Bosons at fillings 1, 3 and 6 of the lowest Landau level, with softened Coulomb repulsion and a contact force

Spinless bosons on the infinite plane are confined to the lowest Landau level, with ν particles per flux quantum. Lengths are in magnetic lengths. The Coulomb law is softened over a length 2. The pair potential is v(r) = 2 × 1/√(r² + 4), with transform v̂(k) = 2 × 2π exp(−2k)/k. A contact force adds the pseudopotential V₀ = 1. We bound ε, the least interaction energy per particle less the uniform mean field, in this projected model.

Bounds are rounded outwards: lower ones and their terms down, and upper ones (the trial states' energies) up. Gaps and percentages come from the printed numbers.

The guiding centres Rⱼ have a structure factor s = ⟨|Σⱼ exp(ik·Rⱼ)|²⟩/N ≥ 0, averaged over angles and without the mean density's peak. Write x = k² and [f] = ∫s f exp(−x/2) dx. A particle has on average aₘ = 2ν − 2(−1)ᵐ + [Lₘ] ≥ 0 partners of relative angular momentum m, with Laguerre's Lₘ(x). The statistics make aₘ = 0 for odd m. With U = 1 + v̂/(4π), ε = ε₀ + [U]/2, where ε₀ = −½∫U exp(−x/2) dx = −1.422, rounded down. Since s ≥ 0, any W ≤ U has [W] ≤ [U]. A certificate is a W whose moment the constraints bound from below. Interval arithmetic proves each inequality for all x > 0.

ν = 1.
W = −0.179L₁ + 0.022L₃ = −0.157 + 0.113x + 0.066x²/2 − 0.022x³/6 ≤ U

x | 0.5 | 1 | 2 | 4 | 7.4 | 10 | 15
U | 1.344 | 1.135 | 1.042 | 1.009 | 1.002 | 1.001 | 1.000
W | −0.093 | −0.015 | 0.172 | 0.588 | 1.000 | 0.606 | −3.412

So [W] = 0.314 + 0.314ν, and ε ≥ −1.422 + 0.314 = −1.108.

ν = 3. Use the same certificate.

So [W] = 0.314 + 0.314ν, and ε ≥ −1.422 + 0.628 = −0.794.

ν = 6. Use the same certificate.

So [W] = 0.314 + 0.314ν, and ε ≥ −1.422 + 1.099 = −0.323.

From above, a condensate with one vortex in each cell of area 2π has ε = νΣU(G²) exp(−G²/2), over nonzero reciprocal vectors. The triangular lattice's first shells, of six each, have G² = 4π/√3 times 1, 3 and 4, where U = 1.002, 1.000 and 1.000. The table sums all shells, unrounded.

State | ν = 1 | ν = 3 | ν = 6
triangular vortex lattice | 0.16 | 0.48 | 0.96
square vortex lattice | 0.19 | 0.55 | 1.09

Optimized lower bounds follow, first from the pair constraints up to a given m, and last with one group of them left out.

Constraints | ν = 1 | ν = 3 | ν = 6 | Time
s ≥ 0 alone | −1.43 | −1.43 | −1.43 | –
m ≤ 1 | −1.43 | −1.43 | −1.43 | 0.02 s
m ≤ 3 | −1.11 | −0.80 | −0.33 | 0.04 s
m ≤ 5 | −1.08 | −0.76 | −0.28 | 0.05 s
m ≤ 7 | −1.07 | −0.76 | −0.28 | 0.08 s
m ≤ 11 | −1.07 | −0.75 | −0.27 | 0.08 s
m ≤ 15 | −1.07 | −0.75 | −0.27 | 0.1 s
m ≤ 19 | −1.07 | −0.75 | −0.27 | 0.1 s
m ≤ 19 without the statistics' zeros | −1.43 | −1.43 | −1.43 | –
m ≤ 19 without aₘ ≥ 0 | −1.11 | −0.79 | −0.31 | –

With gaps relative to |ε₀|:
At ν = 1, −1.07 ≤ ε ≤ 0.16 (86%).
At ν = 3, −0.75 ≤ ε ≤ 0.48 (86%).
At ν = 6, −0.27 ≤ ε ≤ 0.96 (86%).

The first amplitudes at the relaxations' optima are uncertified, and 0 means under 0.0005.

m | 0 | 2 | 4 | 6
pseudopotential Vₘ | 1.76 | 0.534 | 0.430 | 0.368
ν = 1: aₘ with pair constraints | 0.72 | 7.38 | 0 | 4.36
in the best trial state | 2.32 | 6.13 | 0 | 8.57
ν = 3: aₘ with pair constraints | 5.35 | 19.71 | 0 | 20.59
in the best trial state | 6.96 | 18.39 | 0 | 25.71
ν = 6: aₘ with pair constraints | 12.30 | 38.12 | 0 | 46.07
in the best trial state | 13.92 | 36.79 | 0 | 51.43